The best order of 8 unequal ions in a quartic well

8 classical particles move on the x axis: 3 of kind A (charge q = 2, trap energy 0.5x⁴), 4 of kind B (charge q = 4, trap energy x⁴) and 1 of kind C (charge q = 9, trap energy 2.25x⁴). A pair at distance r adds qq′/r. Find the order in the ground state, and enclose its energy E₀.

Bounds, including the cost of other orders, are rounded outwards (lower ones down, upper ones up), and the closest rival's energy down and its slack up. Percentages come from the printed bounds.

In a fixed order each pair energy is convex in x′ − x, so it lies above its tangent at trial positions, a constant force qq′/r². The particles then decouple. With G the net force on one from the others, minimizing qx⁴/4 − Gx gives E ≥ E_trial − Σ [qx⁴/4 − Gx + ¾(G⁴/q)^(1/3)] for that whole order. Take ABBBBACA at −2.517, −1.919, −1.236, −0.53, 0.203, 0.802, 1.608, 2.461. For each later particle, a row gives the distance, the pair energy and the force on that particle.
A₁ | 0.598, 13.37793, 22.371 | 1.281, 6.24512, 4.875 | 1.987, 4.02617, 2.026 | 2.72, 2.94118, 1.081 | 3.319, 1.20518, 0.363 | 4.125, 4.36364, 1.058 | 4.978, 0.80354, 0.161
B₂ | 0.683, 23.42606, 34.299 | 1.389, 11.51908, 8.293 | 2.122, 7.54006, 3.553 | 2.721, 2.9401, 1.081 | 3.527, 10.20697, 2.894 | 4.38, 1.82648, 0.417
B₃ | 0.706, 22.66289, 32.1 | 1.439, 11.11883, 7.727 | 2.038, 3.92542, 1.926 | 2.844, 12.65823, 4.451 | 3.697, 2.16392, 0.585
B₄ | 0.733, 21.8281, 29.779 | 1.332, 6.00601, 4.509 | 2.138, 16.83817, 7.876 | 2.991, 2.67469, 0.894
B₅ | 0.599, 13.35559, 22.296 | 1.405, 25.62278, 18.237 | 2.258, 3.54296, 1.569
A₆ | 0.806, 22.33251, 27.708 | 1.659, 2.41109, 1.453
C₇ | 0.853, 21.10199, 24.739
particle | G | qx³ | slack
A₁ | −31.935 | −31.892 | 2.4×10⁻⁵
B₂ | −28.166 | −28.267 | 0.00012
B₃ | −7.615 | −7.553 | 0.00010
B₄ | −0.639 | −0.596 | 0.00028
B₅ | 0.038 | 0.033 | 2.0×10⁻⁵
A₆ | 1.014 | 1.032 | 4.1×10⁻⁵
C₇ | 37.485 | 37.42 | 3.1×10⁻⁵
A₈ | 29.818 | 29.81 | 8.4×10⁻⁷
The rows' pair energies sum to 32.96276 + 57.45875 + 52.52929 + 47.34697 + 42.52133 + 24.7436 + 21.10199, and the trap adds 69.63397. The minimum for ABBBBACA is therefore in [348.2980, 348.2987].

trial for ABBBBACA | lower | upper | gap/E₀
equal spacing 0.7 from −2.55, matched to the equilibrium | 300 | 352 | 15%
equilibrium rounded to 0.1 | 345.1 | 348.6 | 1.0%
equilibrium rounded to 0.01 | 348.13 | 348.31 | 0.052%
equilibrium rounded to 0.001 | 348.29802 | 348.29864 | 0.00018%

The closest rival, ABBBABCA, taken at −2.517, −1.919, −1.238, −0.536, 0.049, 0.642, 1.609, 2.462, has the unbalanced forces −0.036, −0.041, 0.131, −0.134, 0.046, 0.075, −0.117, 0.047, so it can't go below its energy less its slack, 348.464 − 0.012 = 348.452. Certifying all 140 orders (up to reflection) at their equilibria, in interval arithmetic, took 0.3 s. The table has the lowest 14 and the highest two.
rank | order | spacings | E, at least
1 | ABBBBACA | 0.60, 0.68, 0.71, 0.73, 0.60, 0.81, 0.85 | 348.29858
2 | ABBBABCA | 0.60, 0.68, 0.70, 0.59, 0.59, 0.97, 0.85 | 348.464
3 | ABBABBCA | 0.60, 0.68, 0.56, 0.58, 0.74, 0.97, 0.85 | 348.719
4 | AABBBBCA | 0.46, 0.55, 0.69, 0.73, 0.75, 0.98, 0.86 | 348.969
5 | ACABABBB | 0.85, 0.80, 0.59, 0.58, 0.57, 0.68, 0.70 | 348.996
6 | ACAABBBB | 0.85, 0.79, 0.46, 0.58, 0.71, 0.69, 0.70 | 349.041
7 | ABABBBCA | 0.59, 0.54, 0.55, 0.72, 0.75, 0.97, 0.85 | 349.050
8 | AACBBBBA | 0.48, 0.79, 1.00, 0.76, 0.72, 0.69, 0.60 | 349.052
9 | AACABBBB | 0.48, 0.78, 0.83, 0.61, 0.73, 0.70, 0.70 | 349.296
10 | ACABBABB | 0.85, 0.80, 0.59, 0.72, 0.56, 0.55, 0.70 | 349.30
11 | ACBAABBB | 0.85, 0.96, 0.58, 0.45, 0.56, 0.68, 0.70 | 349.35
12 | ACABBBAB | 0.85, 0.80, 0.60, 0.73, 0.70, 0.54, 0.56 | 349.41
13 | ABBBAACB | 0.60, 0.68, 0.70, 0.58, 0.46, 0.81, 0.96 | 349.47
14 | ACBABABB | 0.85, 0.96, 0.59, 0.58, 0.56, 0.55, 0.69 | 349.49
139 | BAAACBBB | 0.55, 0.42, 0.43, 0.80, 1.00, 0.71, 0.71 | 354.12
140 | BAABCBAB | 0.55, 0.42, 0.56, 1.00, 0.98, 0.56, 0.56 | 354.39
The first equilibrium's energy is at most 348.29859. So 348.29858 ≤ E₀ ≤ 348.29859, and the ground state is ABBBBACA. Any inequivalent order costs at least 0.16 more, about 0.046% of E₀.